Ground state of 23 particles with the Coulomb repulsion 1/r on a spherical cap

23 identical classical particles lie on the part z ≥ 1/2 of the sphere ρ² + z² = 1 (ρ is the distance from the z axis). Each of the 253 pairs adds v = 1/r, with r the straight-line distance. Enclose the lowest energy E₀ over all configurations.

Bounds are rounded outwards (lower ones down, upper ones up). Gaps come from the printed bounds, and shares of the gap are rounded so that they add up.

The tangent in r² at r = 1.25 gives v ≥ 1.2 − 0.256r² (rounded outwards). All points lie in a ball of squared radius 0.75, so Σ_pairs r² ≤ 396.75, and E₀ ≥ 202.0. A regular 23-gon at ρ = 0.86 has the distances 0.234, 0.464, 0.685, 0.894, 1.085, 1.257, 1.405, 1.527, 1.621, 1.684, 1.716. Unrounded, they give v = 4.270, 2.155, 1.459, 1.119, 0.9213, 0.7955, 0.7116, 0.6548, 0.6170, 0.5938, 0.5828, so E₀ ≤ 319.3.

The best of 600 numerical descents (point group C1), with its particles grouped by place on the meridian, and with distances and energies from the unrounded positions:
particles | ρ | z | azimuths φ (°) | nearest r | Σv within
1 | 0 | 1 | – | 0.533 | 0
5 | 0.514 | 0.858 | 41 113 185 257 329 | 0.5 to 0.52 | 13.3905
17 | 0.866 | 0.5 | 0 21 42 64 85 106 127 148 169 191 212 233 254 275 296 317 339 | 0.31 to 0.32 | 157.1271
Pairs between rows add 9.3766 (1 with 2), 17.0000 (1 with 3), 94.0268 (2 with 3). The total, verified and rounded up, gives E₀ ≤ 290.921.

Let K(x, x′) = Σ_m K_m(s, s′) cos m(φ − φ′), s being the place on the meridian. If each K_m is a positive semidefinite form in a few functions of s, then Σ_ij K, with i = j included, is a sum of squares. Subtracting it and sharing the one-body terms among the pairs gives E₀ ≥ 253 min [v − 2K(x, x′) + W(x) + W(x′)] with W = −K(x, x)/22. With functions adapted to the trial configuration above, a semidefinite program picks K at sampled positions, and the minimum is then bounded rigorously on small cells that cover all positions. Its dual, the relaxed optimum, is a pair distribution that no configuration need have. The table gives its (uncertified) particle count and mean z in zones cut midway between the rows above. Gaps are relative to 23a|v′(a)| = 72.6, with a = 0.317 the median nearest distance.
functions for m = 0, 1, … | relaxed optimum | lower bound | gap | seconds
4 2 1 1 1 | 0.01 at 0.99, 3.22 at 0.91, 19.77 at 0.5 | 261.5 | 41% | 3.4
4 3 2 2 2 1 1 | 0.04 at 0.99, 3.98 at 0.91, 18.98 at 0.5 | 279.3 | 16% | 3.7
6 4 4 3 3 3 2 2 1 1 1 | 0.71 at 0.99, 4.96 at 0.87, 17.33 at 0.5 | 289.13 | 2.5% | 4.8
8 7 6 5 5 4 4 4 3 3 2 2 1 1 1 1 | 1 at 1, 5.48 at 0.85, 16.52 at 0.5 | 290.763 | 0.22% | 6.5
11 9 8 8 7 7 6 6 6 5 5 4 4 3 3 2 2 2 1 1 1 1 | 1 at 1, 5.48 at 0.85, 16.52 at 0.5 | 290.782 | 0.19% | 19

A harmonic costs nothing on a thin ring where its own sum vanishes. On the trial's largest row, the unrounded angles give Σ_ij cos m(φ − φ′) = 0, 2×10⁻⁷, 0, 0, 0.01, 0, 4×10⁻⁵, 0, 0, 5×10⁻⁵, 0, 0.07, 0, 1×10⁻⁸ for m = 1 to 14. Of the best kernel's gap of 0.139 (with shares from unrounded values), 51% is the trial's Σ_ij K, led by m = 0 (39%) and m = 10 (9%). Passing from sampled positions to whole cells loses 23%, and the rest is pairs above the minimum.

The number n of particles with z > cos(π/4) ≈ 0.707 is 6 in the trial and 6.48 in the best kernel's relaxed optimum. Once n is fixed, pairs with two, one or no particles there can have separate minima. For n = 6 a new kernel gives 15 × 1.061434 + 102 × 1.157964 + 136 × 1.153369 ≥ 290.892. One more kernel is made for n = 0 to 5 together and one for n = 7 to 23 together (44 s in all), and each n takes the best bound from any kernel, the earlier ones included:
n | E, at least
0 to 3 | 293.492
4 | 292.681
5 | 291.648
6 | 290.892
7 | 290.901
8 | 291.388
9 to 23 | 291.930
Bounds above 290.921 rule out all but n = 6 and 7 for a ground state. In all, 290.892 ≤ E₀ ≤ 290.921, a gap of 0.040% against the tangent's 122%.